Exactly solvable pieces for the SU(6) Heisenberg model on the bilayer anisotropic triangular lattice, J = (1, 1/4, 2/3)

SU(6) spins, each with six colours, sit on the infinite bilayer anisotropic triangular lattice. Its 2D cell has two sites (A1, A2), and A1(0,1) is A1 shifted by (0,1) cells. Each cell's seven bonds form three symmetry classes:
class 1, J₁ = 1: A1–A1(0,1), A1–A1(1,−1), A2–A2(0,1), A2–A2(1,−1) (in a layer, making separate nets)
class 2, J₂ = 1/4: A1–A1(1,0), A2–A2(1,0) (in a layer, making chains)
class 3, J₃ = 2/3: A1–A2 (rungs, making dimers)
H = Σ J Pᵢⱼ counts each bond once, and Pᵢⱼ swaps two sites' colours. Bound the ground-state energy per site, e.

Decimal bounds are rounded outwards (lower ones down, upper ones up). Gaps and percentages come from the printed numbers.

Let pₖ be the mean of ⟨P⟩ over class k. The classes have 2, 1 and 1/2 bonds per site, so e = 2p₁ + (1/4)p₂ + (1/3)p₃. An operator inequality on a small piece, averaged over its symmetry copies, constrains p₁, p₂ and p₃ in any state. Minimizing e under such constraints gives a lower bound. A piece's sites are numbered as listed. The sum C of all swaps within a set equals Σ (column − row) over the boxes of its Young diagram, which has at most six rows, and subsets' diagrams combine by the Littlewood–Richardson rule. Diagrams are given by row lengths, in the order of the C terms.

Single bonds allow −1 ≤ p₁, p₂, p₃ ≤ 1, so e ≥ −31/12, with the optimum p = (−1, −1, −1).

Stars.
(a) On the seven-arm star {A1, A2, A1(1,0), A1(−1,0), A1(0,1), A1(0,−1), A1(1,−1), A1(−1,1)}, P₁₂+P₁₃+P₁₄+P₁₅+P₁₆+P₁₇+P₁₈ = C(1…8) − C(2…8) has minimum −5, at [2,2,1⁴] [2,2,1³] (C = −14, −9) and [3,1⁵] [3,1⁴] (C = −12, −7), and next −4, for example at [2³,1,1] [2³,1] (C = −10, −6). Its bonds 1–5, 1–6, 1–7, 1–8 (class 1), 1–3, 1–4 (class 2) and 1–2 (class 3) give 4p₁ + 2p₂ + p₃ ≥ −5, which the last optimum's −7 violates.
By p₁ ≥ −1, p₃ ≥ −1 and (a), e = (3/2)p₁ + (5/24)p₃ + (1/8)(4p₁ + 2p₂ + p₃) ≥ −3/2 − 5/24 − 5/8 = −7/3, now at p = (−1, 0, −1).

Simplices gain nothing, as p = (−1, 0, −1) still satisfies the one inequality kept for these pieces: 2p₁ + p₂ ≥ −3, from equal weights on the triangle {A1, A1(1,0), A1(0,1)}.

Complete multipartite pieces gain nothing, as p = (−1, 0, −1) still satisfies all 4 inequalities kept for these pieces, which aren't listed here.

Pieces with weighted inner bonds.
(b) On the triangle {A1, A1(0,1), A1(−1,1)}, 2(P₁₂+P₁₃) − P₂₃ = 2C(1…3) − 3C(2,3) has minimum −3, at [1³] [1,1] (C = −3, −1) and [2,1] [2] (C = 0, 1), and next 3, for example at [2,1] [1,1] (C = 0, −1). Its bonds 1–2, 1–3 (class 1) and 2–3 (class 2), counted with their weights, give 4p₁ − p₂ ≥ −3, which the last optimum's −4 violates.
By p₃ ≥ −1, (a) and (b), e = (1/12)p₃ + (1/4)(4p₁ + 2p₂ + p₃) + (1/4)(4p₁ − p₂) ≥ −1/12 − 5/4 − 3/4 = −25/12, now at p = (−5/6, −1/3, −1).

Trial states give upper bounds.
A group of n sites, antisymmetrized in n colours, has P = −1 inside. Between groups of n and m sites with s colours in common, ⟨P⟩ = s/(nm).
Colour {A1, A1(0,−1), A1(1,−1), A1(1,−2), A1(2,−2)} with 1,2,3,4,5 and {A2, A2(−1,0), A2(0,−1), A2(1,−1), A2(−1,1)} with 1,2,3,4,6, and repeat by (2,−3) and (1,1). Then p₁ = (10 × (−1) + 10 × 1/5)/20 = −2/5, p₂ = (4 × (−1) + 6 × 1/5)/10 = −7/25 and p₃ = 4/25, so e ≤ −49/60 < −0.8166.
Colour {A1, A1(−1,0), A1(0,1), A1(0,−1), A1(−1,1), A1(−1,2)} with 1,2,3,4,5,6 and {A2, A2(1,0), A2(0,1), A2(0,−1), A2(1,−1), A2(1,−2)} with 1,2,3,4,5,6, and repeat by (2,−2) and (1,2). Then p₁ = (14 × (−1) + 10 × 1/6)/24 = −37/72, p₂ = (4 × (−1) + 8 × 1/6)/12 = −2/9 and p₃ = 1/6, so e ≤ −37/36 < −1.0277.
Random colours have e = 31/72, and the second state gains 35/24 on that.

Each row keeps the pieces above it, except in the last column. Gaps run from the exact fractions above to the −37/36 of the second state, relative to that gain.
pieces added | inequalities kept for these pieces (the strongest for each left side) | e ≥ | gap | e ≥ from these and single bonds
single bonds | 6 | −2.5834 | 107% | −2.5834
stars | 16 | −2.3334 | 90% | −2.3334
simplices | 1 | −2.3334 | 90% | −2.5834
complete multipartite pieces | 4 | −2.3334 | 90% | −2.5834
pieces with weighted inner bonds | 59 | −2.0834 | 72% | −2.5834
Of the inequalities kept in all rows together, 77 aren't printed above, as no bound in the table needs them.

So −2.0834 ≤ e ≤ −1.0277. The second state leaves slack 7/6 in p₃ ≥ −1, 8/3 in (a) and 7/6 in (b). Multiplied by 1/12, 1/4 and 1/4, that is 9%, 63% and 28% of the gap of 19/18. With e ≤ −37/36, single bonds and the lettered inequalities force p₁ ≤ −0.222. Separable pairs have p₁ ≥ 0, so there are entangled bonds in class 1.

Varying J₃ alone also uses:
  4p₁ + 2p₂ ≥ −5, from equal weights on the six-arm star {A1, A1(1,0), A1(−1,0), A1(0,1), A1(0,−1), A1(1,−1), A1(−1,1)}
The bound is then a broken line:
J₃ | optimal p | e ≥
0 to 1/2 | (−11/12, −2/3, 0) | −2
1/2 to 2 | (−5/6, −1/3, −1) | −7/4 − (1/2)J₃